A lower bound from overlapping impurity models for a 15-site piece of the square lattice in the Hubbard model

The sites, with one orbital each, lie on a square grid:

     1   2
 3   4   5   6   7   8
 9  10  11      12  13
    14  15

The 19 nearest-neighbour bonds are 1–2, 3–4–5–6–7–8, 9–10–11, 12–13, 14–15, 1–4, 2–5, 3–9, 4–10, 5–11, 7–12, 8–13, 10–14 and 11–15. The Hamiltonian is H = −t Σ hᵢⱼ + Σ εᵢnᵢ + U Σ nᵢ↑nᵢ↓, where hᵢⱼ = Σσ (c†ᵢσ cⱼσ + h.c.) hops along a bond. Here t = 1 and U = 2, so energies are in units of t. The site energy εᵢ is 2 on site 9, and 0 elsewhere.

We bound E₀, the lowest energy of this finite lattice model with 13 electrons, by writing H as small impurity models plus free electrons.

Bounds are rounded outwards (lower ones down, upper ones up). Gaps and their percentages come from the printed numbers.

The one-electron levels are −2.851, −2.153, −1.696, −1.249, −0.773, −0.319, 0 (twice), 0.315, 0.476, 0.962, 1.668, 2.072, 2.335 and 3.213, so 13 free electrons leave an open shell, with one in the two orbitals at 0. The best determinant found gives −12.575 and a matrix-product state of bond dimension 320 gives E₀ ≤ −13.319. The difference, 0.744, serves as the correlation energy.

Let P be the spin-summed density matrix of free electrons at a temperature τ. For τ = 0.3, the best of seven tried for single sites, the chemical potential is −0.17 and the occupations, each rounded from its full value, are over 1.99 (×2), 1.99, 1.95, 1.77, 1.25, 0.73 (×2), 0.33, 0.21, 0.05 and under 0.01 (×4). In P, site i is tied to just one other orbital, its bath fᵢ ∝ Σ Pᵢⱼcⱼ over j ≠ i. Since 2n↑n↓ = (n − 1)² + (n − 1), we take from H, for each site, the two-orbital piece (nᵢ − 1)² − vΣσ(c†ᵢσfᵢσ + h.c.) + a(nᵢ − 1) + b(Σσ f†ᵢσfᵢσ − 1), with fᵢ normalized. What remains has no interaction, and the lowest energies of all the parts add up to a lower bound, although the fᵢ overlap. A piece's lowest energy is taken over all electron numbers. Below, fᵢ is row i of 100P, rounded and without its smallest entries, for the first of the equivalent sites; v, a and b are tuned; and the slack is the piece's mean in the symmetry-averaged trial state less its bound.

sites | fᵢ ∝ | v | a | b | energy ≥ | slack
1 | 66c₂ + 43c₄ − 21c₁₁ − 18c₆ + 7c₁₄ + 6c₅ − 6c₉ − 4c₇ + 3c₈ + 3c₁₂ + 3c₁₃ | 0.33 | 0.19 | −0.11 | −0.3418 | 0.084
2 | 66c₁ + 43c₅ − 22c₃ − 18c₁₀ − 14c₉ + 11c₄ − 9c₇ + 5c₁₃ + 3c₁₅ | 0.34 | 0.27 | −0.2 | −0.3793 | 0.068
3 | 59c₄ + 35c₉ − 22c₂ + 15c₁₀ − 14c₁₁ − 10c₁₄ − 10c₁₅ − 3c₅ − 3c₆ | 0.27 | 0.05 | −0.13 | −0.2402 | 0.160
4 | 59c₃ + 43c₁ + 40c₁₀ + 26c₅ + 23c₉ − 18c₁₅ + 11c₂ − 3c₇ | 0.48 | 0.09 | −0.49 | −0.6416 | 0.084
5 | 53c₆ + 49c₁₁ + 43c₂ + 26c₄ − 21c₁₄ − 7c₈ − 7c₁₂ + 6c₁ − 6c₉ + 4c₇ − 4c₁₃ − 3c₃ | 0.47 | 0.22 | −0.02 | −0.5746 | 0.100
6 | 62c₇ + 53c₅ − 27c₁₃ − 18c₁ − 8c₁₀ − 6c₁₅ + 4c₁₁ − 3c₃ − 3c₉ − 3c₁₄ | 0.39 | 0.32 | 0.08 | −0.4359 | 0.077
7 | 62c₆ + 41c₈ + 41c₁₂ − 11c₁₁ − 9c₂ + 7c₁₃ + 7c₁₄ − 4c₁ + 4c₅ − 3c₄ | 0.35 | 0.06 | −0.22 | −0.3726 | 0.097
8, 12 | 55c₁₃ + 41c₇ + 13c₁₂ − 7c₅ + 3c₁ | 0.27 | 0.13 | −0.2 | −0.2528 | 0.107
9 | 35c₃ + 29c₁₀ + 23c₄ − 14c₂ + 7c₁₄ − 6c₁ − 6c₅ − 6c₁₅ − 3c₆ | 0.15 | 1.19 | 0.06 | −0.2937 | 0.019
10 | 47c₁₄ + 40c₄ + 35c₁₁ + 29c₉ − 18c₂ + 15c₃ − 8c₆ + 7c₁₅ | 0.34 | 0.02 | −0.28 | −0.3636 | 0.207
11 | 49c₅ + 49c₁₅ + 35c₁₀ − 21c₁ − 14c₃ − 11c₇ + 9c₁₄ + 7c₁₃ + 4c₆ | 0.27 | 0.13 | −0.19 | −0.2498 | 0.122
13 | 55c₈ + 55c₁₂ − 27c₆ + 7c₇ + 7c₁₁ + 5c₂ − 5c₁₄ − 4c₅ + 3c₁ | 0.3 | 0.21 | −0.06 | −0.2915 | 0.094
14 | 57c₁₅ + 47c₁₀ − 21c₅ − 10c₃ + 9c₁₁ + 7c₁ + 7c₇ + 7c₉ − 5c₁₃ − 3c₆ | 0.24 | 0.18 | −0.13 | −0.2048 | 0.107
15 | 57c₁₄ + 49c₁₁ − 18c₄ − 10c₃ + 7c₁₀ − 6c₆ − 6c₉ + 3c₂ | 0.31 | 0.15 | −0.19 | −0.3137 | 0.143

The 15 pieces add up to at least −5.2087. H's one-body matrix less theirs has eigenvalues e = −1.76337, −1.10730, −0.77098, −0.36411, −0.22745, −0.22628, −0.22395, −0.22310, −0.22159, −0.21549, 0.07600, 1.04641, 1.20159, 1.54315 and 2.41646, and the remainder is Σ e(n − 1) over those orbitals. With 13 electrons Σ e(n − 1) is at least −10.083, so E₀ ≥ −10.083 − 5.2087 = −15.2917. The 15 pieces' slacks add up to 1.576, which is 80% of the 1.9727 between this and the upper bound.

With P unrounded, τ sets how far the baths reach. A piece can also be a bond with its baths (orthogonalized to it and each other), any one-body terms and tuned shares of U. Each bound is found and verified in about 0.3 s for sites and 2.1 s for bonds, and gaps are shares of the correlation energy.

τ | neighbours' share of Σ Pᵢⱼ², i ≠ j | E₀ ≥ from 15 sites | gap | E₀ ≥ from 19 bonds | gap
0.1 | 80% | −15.544 | 299% | −14.528 | 163%
0.2 | 85% | −15.359 | 274% | −14.467 | 154%
0.3 | 88% | −15.257 | 260% | −14.383 | 143%
0.5 | 93% | −15.331 | 270% | −14.281 | 129%
0.7 | 96% | −15.518 | 296% | −14.248 | 125%
1 | 98% | −15.669 | 316% | −14.254 | 126%
2 | 99.6% | −15.856 | 341% | −14.339 | 137%

Without baths, the bounds and gaps are −18.082 (640%) for sites, −16.867 (477%) for bonds and −15.954 (354%) for triples. At best, −14.248 ≤ E₀ ≤ −13.319. At other U, the best of those temperatures give:

U | best determinant | E₀ ≤ | τ | E₀ ≥ from sites | gap | τ | E₀ ≥ from bonds | gap
0.5 | −16.6518 | −16.6575 | 0.1 | −17.0561 | 6993% | 0.1 | −16.8809 | 3919%
1 | −15.232 | −15.359 | 0.2 | −16.342 | 774% | 0.1 | −15.910 | 434%
4 | −8.926 | −10.405 | 0.7 | −13.849 | 233% | 1 | −11.854 | 98%
8 | −5.873 | −7.535 | 2 | −12.060 | 272% | 2 | −9.570 | 122%